Pairing of 8 active electrons in shells of a cubic grain: quasi-spin bounds

Above ten frozen levels, the model keeps six levels at ε = 0, 2, 4, 5, 7, 8 (in model units), with room for Ω = 3, 3, 6, 4, 6, 6 time-reversed pairs. All 8 electrons are paired (seniority 0). With p_j pairs in level j, and S₊ = Σ S_j₊ creating a pair in any state,
H = 4 p₂ + 8 p₃ + 10 p₄ + 14 p₅ + 16 p₆ − G S₊S₋, G = 0.5.
Bound the lowest energy E in this sector.

Bounds are rounded outwards (lower ones down, upper ones up), and the terms that go into them to the safe side. Gaps come from the printed numbers, unless stated otherwise.

The levels are quasi-spins 3/2, 3/2, 3, 2, 3, 3, with S_j₊S_j₋ = p_j(Ω_j − p_j + 1). The Fermi sea p = (3, 1, 0, 0, 0, 0) gives E ≤ 4 − 0.5·(3·1 + 1·3) = 1. The total quasi-spin is ≤ 14, so its Casimir gives S₊S₋ ≤ 4·25 = 100 and E ≥ 4 − 0.5·100 = −46. The state φ that attains 100 fills each level to 1/7, and has energy (1/7)·280 − 50 ≤ −10.00.

Schur complement. The state φ draws 4 of 28 places without replacement, so its energy variance is (4·24/27)·[3544/28 − (280/28)²] ≤ 94.477. Orthogonal to φ the quasi-spin is ≤ 13, so S₊S₋ ≤ 3·24 and H ≥ 4 − 0.5·72 = −32. The lower root of (−10 − E)(−32 − E) = 94.477 gives E ≥ −35.68.

Cooper pairs as bosons. Since p_j ≥ S_j₊S_j₋/Ω_j, Cauchy–Schwarz shows that each pair has at least the energy z, for any z < 0 with G Σ Ω_j/(2ε_j − z) ≤ 1. At z = −6.284 that sum is 0.5·(3/6.284 + 3/10.284 + 6/14.284 + 4/16.284 + 6/20.284 + 6/22.284) < 1, so E ≥ 4·(−6.284) ≥ −25.14.

Two-level pieces. Write H as a sum of five pieces, each with one step of the spectrum and a share of G, so that E is at least the sum of their minima. With q pairs above level k, a piece is tridiagonal in q, for two quasi-spins that Perron–Frobenius makes maximal.
k | piece | quasi-spins | q | lowest ≥
1 | 4 q − 0.155 S₊S₋ | 3/2, 25/2 | 1 to 4 | −3.356
2 | 4 q − 0.165 S₊S₋ | 3, 11 | 0 to 4 | −6.774
3 | 2 q − 0.07 S₊S₋ | 6, 8 | 0 to 4 | −4.140
4 | 4 q − 0.1 S₊S₋ | 8, 6 | 0 to 4 | −6.676
5 | 2 q − 0.01 S₊S₋ | 11, 3 | 0 to 4 | −0.782
Piece 1 has diagonal (−0.34, −0.06, 0.84, 2.36) and off-diagonal −0.155·(12, √276, √264). Shifted by 3.356, its pivots are 3.02, 2.15, 1.11, 0.0035 > 0.
Piece 2 has diagonal (−1.98, −1.61, −0.58, 1.11, 3.46) and off-diagonal −0.165·(√264, √504, √600, √456). Shifted by 6.774, its pivots are 4.79, 3.66, 2.45, 1.22, 0.027 > 0.
Piece 3 has diagonal (−2.52, −1.22, 0.36, 2.22, 4.36) and off-diagonal −0.07·(24, 30, √924, √624). Shifted by 4.140, its pivots are 1.62, 1.18, 0.756, 0.368, 0.20 > 0.
Summing all five, E ≥ −21.73.

Barta. No off-diagonal element of H is positive, so E is at least the least local energy Hψ/ψ of any ψ > 0. With the amplitude Π x_j^p_j on each placement of the 4 pairs, Hψ/ψ = Σ 2ε_j p_j − G[4 + (Σ p_j/x_j)(Σ (Ω_j − p_j) x_j)]. For x = 1, 0.616, 0.445, 0.39, 0.313, 0.285, the five lowest of the 124 fillings p and the highest are
(0, 0, 0, 4, 0, 0): 40 − 0.5·(4 + 10.257·11.106) ≥ −18.96
(0, 0, 0, 0, 4, 0): 56 − 0.5·(4 + 12.78·11.414) ≥ −18.94
(0, 0, 4, 0, 0, 0): 32 − 0.5·(4 + 8.989·10.886) ≥ −18.93
(3, 1, 0, 0, 0, 0): 4 − 0.5·(4 + 4.624·9.05) ≥ −18.93
(0, 0, 1, 3, 0, 0): 38 − 0.5·(4 + 9.94·11.051) ≥ −18.93
(2, 0, 0, 0, 0, 2): 32 − 0.5·(4 + 9.018·10.096) ≥ −15.53
So E ≥ −18.96.

The projected BCS state (S₁₊ + 0.66 S₂₊ + 0.46 S₃₊ + 0.4 S₄₊ + 0.31 S₅₊ + 0.28 S₆₊)⁴|0⟩/4! has a squared norm of about 72.1, the t⁴ coefficient of (1 + t)³ (1 + 0.4356 t)³ (1 + 0.2116 t)⁶ (1 + 0.16 t)⁴ (1 + 0.0961 t)⁶ (1 + 0.0784 t)⁶. It has ⟨p⟩ ≈ 1.34, 0.743, 0.801, 0.414, 0.384, 0.316 and, from unrounded values, Σ 2ε_j⟨p_j⟩ ≤ 23.9602 and ⟨S₊S₋⟩ ≥ 83.1479, so E ≤ 23.9602 − 0.5·83.1479 ≤ −17.613. Barta's least and greatest local energies Hψ/ψ for a converged ψ > 0 (124 components, 30 ms) give −17.626 ≤ E ≤ −17.625, with ⟨p⟩ ≈ 1.34, 0.731, 0.805, 0.413, 0.392, 0.321. That upper bound is a gain of 18.625 on the sea, of which this projected state misses 0.064%.

The column G = 0.5 gives the gap from each lower bound above to −17.625, as a share of that gain. The other two use their own gains, and retuned, unrounded bounds.
method | G = 0.125 | G = 0.5 | G = 2 | time
Casimir | 2446% | 152% | 22% | <1 ms
Schur | 2269% | 97% | 1.4% | <1 ms
bosons | 22% | 40% | 13% | 0.2 s
two-level pieces | 396% | 22% | 0.78% | 0.1 s
Barta | 168% | 7.2% | 0.15% | 50 ms